24 free fermions in a floor plan of twelve rectangles

· · A · · ·
B C D E F ·
G H I J K L

The lettered columns are 1, 2, 1, 1, 3 and 2 wide, and the rows, from the top, 1, 2 and 1 high. Spinless fermions fill the lowest 24 levels λₙ of the continuum −∇² in their union, which has hard walls. Bound each level and the total energy. Do these levels obey Pólya's conjecture?

Bounds are rounded outwards (lower ones down, upper ones up), and the levels' ratios to Pólya's bound are rounded down. Gaps and percentages come from the printed bounds.

With area 27, the Li–Yau bound on the sum is 2π×24²/27 ≥ 134.0. Cutting the region into rectangles, and freeing each side that isn't entirely wall, lowers every level. A rectangle's levels are π² times the sum of (half-waves/length)² along x and y:

piece | size | hard on | levels/π²
A | 1×1 | left, right, top | 1 + (1/2)² = 5/4; too high: 1 + (3/2)² = 13/4
BCGH | 3×3 | left, bottom, top | (1/6)² + (1/3)² = 5/36; (1/2)² + (1/3)² = 13/36; (1/6)² + (2/3)² = 17/36; (1/2)² + (2/3)² = 25/36; (5/6)² + (1/3)² = 29/36; (1/6)² + 1 = 37/36; (5/6)² + (2/3)² = 41/36; (1/2)² + 1 = 5/4; too high: (7/6)² + (1/3)² = 53/36
DI | 1×3 | bottom | 0 + (1/6)² = 1/36; 0 + (1/2)² = 1/4; 0 + (5/6)² = 25/36; 1 + (1/6)² = 37/36; 1 + (1/2)² = 5/4; too high: 0 + (7/6)² = 49/36
EFJK | 4×3 | bottom, top | 0 + (1/3)² = 1/9; (1/4)² + (1/3)² = 25/144; (1/2)² + (1/3)² = 13/36; 0 + (2/3)² = 4/9; (1/4)² + (2/3)² = 73/144; (3/4)² + (1/3)² = 97/144; (1/2)² + (2/3)² = 25/36; 0 + 1 = 1; (3/4)² + (2/3)² = 145/144; (1/4)² + 1 = 17/16; 1 + (1/3)² = 10/9; (1/2)² + 1 = 5/4; too high: 1 + (2/3)² = 13/9
L | 2×1 | right, bottom, top | (1/4)² + 1 = 17/16; too high: (3/4)² + 1 = 25/16

Hard partitions raise every level:

piece | size | levels/π²
A | 1×1 | too high: 1 + 1 = 2
BCDEFGHIJK | 8×3 | (1/8)² + (1/3)² = 73/576; (1/4)² + (1/3)² = 25/144; (3/8)² + (1/3)² = 145/576; (1/2)² + (1/3)² = 13/36; (1/8)² + (2/3)² = 265/576; (5/8)² + (1/3)² = 289/576; (1/4)² + (2/3)² = 73/144; (3/8)² + (2/3)² = 337/576; (3/4)² + (1/3)² = 97/144; (1/2)² + (2/3)² = 25/36; (5/8)² + (2/3)² = 481/576; (7/8)² + (1/3)² = 505/576; (3/4)² + (2/3)² = 145/144; (1/8)² + 1 = 65/64; (1/4)² + 1 = 17/16; 1 + (1/3)² = 10/9; (3/8)² + 1 = 73/64; (7/8)² + (2/3)² = 697/576; (1/2)² + 1 = 5/4; (9/8)² + (1/3)² = 793/576; (5/8)² + 1 = 89/64; 1 + (2/3)² = 13/9; (3/4)² + 1 = 25/16; too high: (5/4)² + (1/3)² = 241/144
L | 2×1 | (1/2)² + 1 = 5/4; too high: 1 + 1 = 2

Crouzeix–Raviart levels μₙ on triangles of diameter at most h give 1/λₙ ≤ 1/μₙ + (0.1893h)² (Liu). This proves λ₂₇ ≥ 16.3, which lets the Lehmann–Goerisch method turn 26 piecewise polynomial Ritz functions into lower bounds. Level by level, there are four lower bounds and two upper ones:

n | ≥ cut | ≥ enclosing 10×4 box | ≥ Liu | ≥ Lehmann | ≤ Ritz | ≤ partitioned
1 | 0.27 | 0.71 | 1.21 | 1.21977 | 1.21978 | 1.26
2 | 1.09 | 1.01 | 1.70 | 1.70382 | 1.70383 | 1.72
3 | 1.37 | 1.50 | 2.44 | 2.45202 | 2.45203 | 2.49
4 | 1.71 | 2.19 | 3.50 | 3.52344 | 3.52345 | 3.57
5 | 2.46 | 2.56 | 4.34 | 4.37954 | 4.37956 | 4.55
6 | 3.56 | 2.86 | 4.85 | 4.88732 | 4.88734 | 4.96
7 | 3.56 | 3.08 | 4.95 | 4.98178 | 4.98179 | 5.01
8 | 4.38 | 3.35 | 5.61 | 5.65289 | 5.65290 | 5.78
9 | 4.66 | 4.04 | 6.43 | 6.49325 | 6.49328 | 6.65
10 | 5.00 | 4.16 | 6.71 | 6.76306 | 6.76307 | 6.86
11 | 6.64 | 4.93 | 7.96 | 8.04473 | 8.04476 | 8.25
12 | 6.85 | 5.45 | 8.47 | 8.55621 | 8.55624 | 8.66
13 | 6.85 | 5.65 | 9.00 | 9.13159 | 9.13169 | 9.94
14 | 6.85 | 5.94 | 9.68 | 9.79209 | 9.79217 | 10.03
15 | 7.95 | 6.02 | 10.24 | 10.35569 | 10.35576 | 10.49
16 | 9.86 | 6.43 | 10.53 | 10.66215 | 10.66223 | 10.97
17 | 9.93 | 6.93 | 10.79 | 10.92113 | 10.92124 | 11.26
18 | 10.14 | 7.13 | 11.18 | 11.31026 | 11.31035 | 11.95
19 | 10.14 | 7.30 | 11.85 | 12.00371 | 12.00382 | 12.34
20 | 10.48 | 8.01 | 11.96 | 12.10906 | 12.10927 | 12.34
21 | 10.48 | 8.61 | 13.05 | 13.25672 | 13.25710 | 13.59
22 | 10.96 | 8.78 | 13.18 | 13.37631 | 13.37670 | 13.73
23 | 11.24 | 9.10 | 13.57 | 13.75426 | 13.75478 | 14.26
24 | 12.33 | 9.96 | 14.29 | 14.51572 | 14.51643 | 15.43

Below, bracketing sums the cut and partitioned columns, and the finer Liu row and the last row sum theirs. The other rows are separate runs. Rows with a polynomial degree use Lehmann–Goerisch and Ritz, on meshes that are plain or graded towards the re-entrant corners. Liu's totals are compared with the last upper bound.

method | size | total ≥ | total ≤ | gap/upper | time
bracketing | 5 and 3 pieces | 158 | 207 | 24% | –
Liu, h = 0.56 | 594 edges | 170.7 | – | 15% | 0.1 s
Liu, h = 0.14 | 9864 edges | 197.4 | – | 1.2% | 2.2 s
degree 2 | 179 functions | no bound, as Ritz value 26 is 17.48 | 209.6 | – | 20 ms
degree 3 | 424 functions | 194.1 | 200.7 | 3.3% | 60 ms
degree 3, graded | 748 functions | 196.5 | 200.4 | 1.9% | 80 ms
degree 5, graded | 3066 functions | 199.8465 | 199.8496 | 0.0016% | 0.4 s

Pólya's λₙ ≥ 4πn/27 holds for all 24: in order, the levels are at least 2.62, 1.83, 1.75, 1.89, 1.88, 1.75, 1.52, 1.51, 1.55, 1.45, 1.57, 1.53, 1.50, 1.50, 1.48, 1.43, 1.38, 1.35, 1.35, 1.30, 1.35, 1.30, 1.28, 1.29 times as high. Summed, it would give 139.6, or 70% of the last upper bound.